A renormalized lower bound for the spin-1 XYZ chain with rhombic anisotropy and a field along x

Each site n ∈ ℤ has a spin Sₙ of length 1 (ħ = 1), and

H = Σₙ [SˣₙSˣₙ₊₁ + 0.5 SʸₙSʸₙ₊₁ − 0.5 SᶻₙSᶻₙ₊₁ − 0.1 [(Sˣₙ)² − (Sʸₙ)²] − 3 Sˣₙ].

Bound the ground-state energy per site, e, by consistent marginals that a matrix-product tensor compresses.

Bounds are rounded outwards (lower ones down, upper ones up). Gaps come from the printed numbers.

Take the matrix-product state with A(+) = [[6, −3], [−3, 1]], A(0) = [[8, 0], [0, −1]] and A(−) = [[6, 3], [3, 1]]. On the entries 11, 12, 22 of a symmetric M, its transfer map M → ΣAMAᵀ is [[136, 0, 18], [0, 22, 0], [18, 0, 3]], with leading eigenvalue (139 + √18985)/2 ≈ 138.39. Contracting with the fixed point [[0.883, 0], [0, 0.117]] (shown rounded) on both sides gives ⟨SˣₙSˣₙ₊₁⟩ = 0.9457, ⟨SʸₙSʸₙ₊₁⟩ = −0.1222, ⟨SᶻₙSᶻₙ₊₁⟩ = 0.1389, ⟨(Sˣₙ)² − (Sʸₙ)²⟩ = 0.4775 and ⟨Sˣₙ⟩ = 0.9636, so e ≤ −2.1234. Bond dimension χ = 16 gives e ≤ −2.124868. The best product state found has −2.051248, which puts the correlation energy at about 0.073620. Gaps to −2.124868, in brackets below, are fractions of that.

Minimizing the energy over density matrices of a window whose left and right marginals agree gives e ≥ −2.164 on 2 sites (53%), −2.1262 on 3 (1.8%), −2.1261 on 4 (1.7%) and −2.124926 on 5 (0.079%), the last in 11 s.

Beyond four sites, keep only ω = (1⊗W⊗1)ρ(1⊗W⊗1)ᵀ, of side 9χ², where W sends the inner spins to the product of their matrices: ++ → [[45, −21], [−21, 10]], +0 → [[48, 3], [−24, −1]], +− → [[27, 15], [−15, −8]], 0+ → [[48, −24], [3, −1]], 00 → [[64, 0], [0, 1]], 0− → [[48, 24], [−3, −1]], −+ → [[27, −15], [15, −8]], −0 → [[48, −3], [24, −1]], −− → [[45, 21], [21, 10]], and so on. If R and L multiply in one more spin's matrix on the right and on the left, the next length's ω′ ⪰ 0 has tr_right ω′ = (1⊗R)ω(1⊗R)ᵀ and tr_left ω′ = (L⊗1)ω(L⊗1)ᵀ. The state is also averaged over the rotation by π about x, which the four-site ρ must respect. The true state meets all these conditions whatever the tensor, so each entry below is a lower bound on e. A column ends when it stalls, closes the gap or grows costly.

sites | side of ρ | the tensor above | a χ = 3 tensor with energy −2.124779
6 | 729 | −2.124932 (0.087%), 0.3 s | −2.124932 (0.087%), 2 s
8 | 6561 | −2.124907 (0.053%), 0.4 s | −2.124906 (0.052%), 4 s
12 | 3¹² | −2.124906 (0.052%), 0.8 s | −2.124906 (0.052%), 13 s

Compression leaves a gap of 0.000038 at best in this table, 1.5 times smaller than the 0.000058 of five full sites. A random χ = 2 tensor gives −2.124909 (0.056%) on 12 sites. Altogether −2.124906 ≤ e ≤ −2.124868. The lower bound comes from the table's entry for 12 sites and χ = 3, and the upper from the state with χ = 16, by separate certificates that are not printed.

uncertified mean | optimum on 12 sites, χ = 3 | a trial state of large χ
SˣₙSˣₙ₊₁ | 0.9362 | 0.9363
SʸₙSʸₙ₊₁ | −0.1368 | −0.1366
SᶻₙSᶻₙ₊₁ | 0.1507 | 0.1505
(Sˣₙ)² − (Sʸₙ)² | 0.4610 | 0.4611
Sˣₙ | 0.9571 | 0.9572